Barta bounds for the odd (1,1) level of charges 3 and 2 in a plane at R = 4

An electron in ℝ² has H = −½Δ − 3/r_A − 2/r_B in atomic units, with A and B fixed 4 apart. With ξ = (r_A+r_B)/4 and η = (r_B−r_A)/4, the odd (1,1) state is y f(ξ)g(η), y being the coordinate across the axis, where f has one node and g has one node. We enclose its energy E without any integral.

Bounds are rounded outwards (lower ones down, upper ones up). Gaps come from the printed bounds.

For E = −(1/8)p², 2r_Ar_B(H−E) acts on fg as the sum of
X = −(ξ²−1)∂² − 3ξ∂ + p²(ξ²−1) − 20ξ and Y = −(1−η²)∂² + 3η∂ + p²(1−η²) − 4η.
X's second eigenvalue α and Y's second β grow with p and cancel at this level, so α + β ≥ 0 at some p proves E ≥ −(1/8)p². Barta's inequality, applied between the nodes, keeps them within the ranges of Xf/f and Yg/g for trial functions with the right numbers of nodes. These ratios have poles unless Xf and Yg vanish at the nodes.

From below, take p = 2.65, t = (ξ−1)/(ξ+1) in [0,1), and f = (ξ+1)^(2.28) e^(−2.65ξ)h(t). Then Xf/f has the term (5.3×3.78 − 20)ξ ≥ 0.034, and the rest is −15.504 − 6.338t − [t(1−t)²h″ + (1.5 − 8.04t − 4.06t²)h′]/h. Put h = (t−0.176)exp(∫v dt) with v ≈ 0.171, which makes Xf vanish at 0.176. That makes the rest
−7.237 − 0.312t + 0.410t² − 0.029t³,
whose turning and end values are −7.237 at t = 0, −7.298 at 0.40 and −7.169 at 1. Adding the ξ term's 0.034, α ≥ −7.27.
Put g = (η−0.64)exp(∫v dη) with v = ℓ + (η−0.64)(1.31), where ℓ ≈ 1.626 has the least degree that makes Yg vanish at 0.64. Then Yg/g = 7.023 − 4η − 7.023η² − (1−η²)(1.930 + 2.064η + 1.716η²) + 3η(0.788 + 1.31η) − (−2.461 − 3.252η − 2.62η²), the last bracket coming from differentiating the factor (η−0.64). That is
7.553 − 0.449η − 0.258η² + 2.064η³ + 1.716η⁴,
whose turning and end values are 7.396 at η = −1, 7.370 at −0.91, 7.624 at −0.27, 7.463 at 0.27 and 10.626 at 1. So β ≥ 7.36, α + β ≥ 0.09, and E ≥ −(1/8)(2.65)² ≥ −0.878. Here and below, coefficients are shown rounded, but each step and value uses the exact ones.

From above, take p = 2.605, and f = (ξ+1)^(2.338) e^(−2.605ξ)h(t). Then Xf/f has the term (5.21×3.838 − 20)ξ ≤ −0.00402, and the rest is −15.6880 − 6.6352t − [t(1−t)²h″ + (1.5 − 7.744t − 4.176t²)h′]/h. Put h = (t−0.1816)exp(∫v dt) with v ≈ 0.1810, which makes Xf vanish at 0.1816. That makes the rest
−7.6996 − 0.4322t + 0.4594t² − 0.0328t³,
whose turning and end values are −7.6996 at t = 0, −7.8049 at 0.50 and −7.7051 at 1. Adding the ξ term's −0.00402, α ≤ −7.703.
Put g = (η−0.547)exp(∫v dη) with v = ℓ + (η−0.547)(1.131), where ℓ ≈ 1.1708 has the least degree that makes Yg vanish at 0.547. Then Yg/g = 6.7860 − 4η − 6.7860η² − (1−η²)(1.4359 + 1.2490η + 1.2792η²) + 3η(0.5522 + 1.131η) − (−2.0189 − 2.3416η − 2.262η²)
= 7.3690 − 1.2509η − 0.9743η² + 1.2490η³ + 1.2792η⁴,
whose turning and end values are 7.6757 at η = −1, 7.6288 at −0.84, 7.6748 at −0.49, 6.7032 at 0.60 and 7.6720 at 1. So β ≤ 7.676, α + β ≤ −0.027, and E ≤ −(1/8)(2.605)² ≤ −0.8482.

At p = 2.65, α's floor −7.27 becomes −11.56 with the node 0.176 at 0.166 and −8.24 with the node 0.176 at 0.186. At p = 2.65, β's floor 7.36 becomes 6.97 with the node 0.64 at 0.59, 6.49 with the node 0.64 at 0.69 and 0.95 without the coefficient 1.31. Without (ξ+1)^(2.28), Xf/f would fall like −12.05ξ and give no bound.

Tuning p, the nodes and the polynomials in the two exponents, of the listed degrees in t and η, gives these bounds on E. It starts from a fit to the finite-difference results below. The slack is how far the floors lie under α and β at the true p.
degrees | lower | upper | gap/(−E) | slack under α, β | time
1, 1 | −1.10 | −0.77 | 38% | 0.01, 4 | 0.1 s
1, 2 | −0.870 | −0.849 | 2.4% | 0.01, 0.3 | 0.1 s
2, 3 | −0.8625 | −0.8532 | 1.1% | 0.002, 0.1 | 0.2 s
2, 4 | −0.8590 | −0.8569 | 0.24% | 0.002, 0.02 | 0.2 s
3, 5 | −0.85820 | −0.85767 | 0.062% | 7×10⁻⁶, 0.008 | 0.2 s
4, 7 | −0.857883 | −0.857859 | 0.0028% | <10⁻⁶, 0.0002 | 0.2 s
5, 9 | −0.8578741 | −0.8578728 | 0.00015% | <10⁻⁶, 2×10⁻⁵ | 0.3 s

Finite differences, uncertified, give E ≈ −0.857873 and α = −β ≈ −7.588, with f vanishing at t ≈ 0.180 and g vanishing at η ≈ 0.566.